Four spin-½ fermions in a triple well, in one dimension

Four spin-½ fermions (ħ = m = 1) move in the continuum on the whole line, in the potential v(x) = −6 exp(−(x + 2)²) − 6 exp(−x²) − 6 exp(−(x − 2)²). They have the Gaussian repulsion w(r) = exp(−4r²). E is the lowest singlet, and E′ the lowest triplet.

Bounds, including those on v, orbital energies and Onsager's cost, are rounded outwards (lower ones down, upper ones up). Gaps come from the printed numbers.

Cutting the line at ±6 with Neumann conditions can only lower E, and v ≥ −0.001 outside. With one, two, three or four particles out there, their repulsion dropped and the rest bounded as below, the energy is at least −15.081 − 0.001 = −15.082, −10.328 − 2 × 0.001 = −10.330, −5.255 − 3 × 0.001 = −5.258 or −4 × 0.001 = −0.004. So a lower bound for |x| < 6 holds on the whole line, up to −15.082.

Inside the cuts, orbitals 1 to 4 have energies of at least −5.255, −4.858, −4.519, −3.098. Dropping w gives E ≥ −2 × 5.255 − 2 × 4.858 = −20.226.

Onsager: w is positive definite, so the four particles with countercharges 0.7, 0.7 and 0.7 at −2, 0 and 2 have energy ≥ 0, self-terms included. In place of their repulsion, v gains 0.7w(|x + 2|) + 0.7w(|x|) + 0.7w(|x − 2|), at a cost of ½(4 + 0.7² + 0.7² + 0.7²)w(0) + 0.98w(2) + 0.49w(4) ≤ 2.736. The new levels inside the cuts give E ≥ −2 × 4.893 − 2 × 4.479 − 2.736 = −21.480, worse than dropping w.

A preliminary trial state gives E ≤ −19.6. Bazley's inequality w ≥ P[P(w + c)⁻¹P]⁻¹P − c holds for any projection P and shift c > 0. If P keeps the orbital products with energy under the cutoff −19.6 + 6c, all others stay at or above −19.6, and a finite matrix gives the bound. Projected singly, the pairs in the orbitals (1,1,2,2), even or odd under exchange, would trade means for harmonic means:
pair | number | ⟨w⟩ | 1/⟨1/(w + 0.3)⟩ − 0.3
(1,1) even | 1 | 0.240 | 0.106
(1,2) odd | 3 | 0.1013 − 0.0916 ≈ 0.0097 | 0.0052
(1,2) even | 1 | 0.1013 + 0.0916 ≈ 0.1929 | 0.0810
(2,2) even | 1 | 0.218 | 0.089
First order is about −20.226 + 0.240 + 3 × 0.0097 + 0.1929 + 0.218 ≈ −19.546. The cutoff −17.8 keeps nine singlets and gives −19.830. The best trial state's main configurations in the first eight orbitals have these uncertified weights.
orbitals | energy | in that matrix's lowest state | in the best trial state
(1,1,2,2) | −2 × 5.255 − 2 × 4.858 = −20.226 | 0.9808 | 0.9540
(1,1,3,3) | −2 × 5.255 − 2 × 4.519 = −19.548 | 0.0160 | 0.0331
(2,2,3,3) | −2 × 4.858 − 2 × 4.519 = −18.754 | 0.0029 | 0.0057
(1,2,3,4) | −5.255 − 4.858 − 4.519 − 3.098 = −17.730 | left out | 0.0014
(1,1,2,4) | −2 × 5.255 − 4.858 − 3.098 = −18.466 | 0.0001 | 0.0008
(1,2,2,3) | −5.255 − 2 × 4.858 − 4.519 = −19.490 | 0.0002 | 0.0007
(2,2,4,4) | −2 × 4.858 − 2 × 3.098 = −15.912 | left out | 0.0006
all others | – | under 0.0005 | 0.0037

Rayleigh–Ritz with walls at ±6 gives upper bounds, and gaps are relative to w's effect, 0.614.
c | cutoff | Neumann states | lower | upper | gap | time
0.3 | −17.8 | 9 | −19.83 | −19.58 | 41% | 40 ms
0.7 | −15.4 | 35 | −19.71 | −19.60 | 18% | 40 ms
1 | −13.6 | 94 | −19.667 | −19.606 | 9.9% | 50 ms
1.5 | −10.6 | 291 | −19.638 | −19.610 | 4.6% | 0.096 s
2 | −7.6 | 718 | −19.627 | −19.612 | 2.4% | 0.26 s
So −19.627 ≤ E ≤ −19.612. The trial state has ⟨Σw⟩ ≈ 0.553 and largest natural occupations 1.983, 1.929, 0.081, 0.005, with 1.26375, 1.47250 and 1.26375 particles nearest to x = −2, 0 and 2.

The same method encloses the other states.
state | bound without w (inside the cuts) | main orbitals and weight | lower | upper | minus E
lowest triplet | −19.887 | (1,1,2,3), 99% | −19.395 | −19.381 | [0.217, 0.246]
lowest quintet | −17.730 | (1,2,3,4), over 99% | −17.5687 | −17.5649 | [2.0433, 2.0621]
The ratio of the quintet's excitation energy to the triplet's lies in [8.3, 9.6].

Other repulsions give:
w | E | E′ − E
0.1 exp(−4r²) | [−20.15732, −20.15710] | [0.32355, 0.32413]
0.25 exp(−4r²) | [−20.0603, −20.0590] | [0.3018, 0.3053]
0.5 exp(−4r²) | [−19.9069, −19.9026] | [0.2679, 0.2799]
1.5 exp(−4r²) | [−19.394, −19.344] | [0.151, 0.249]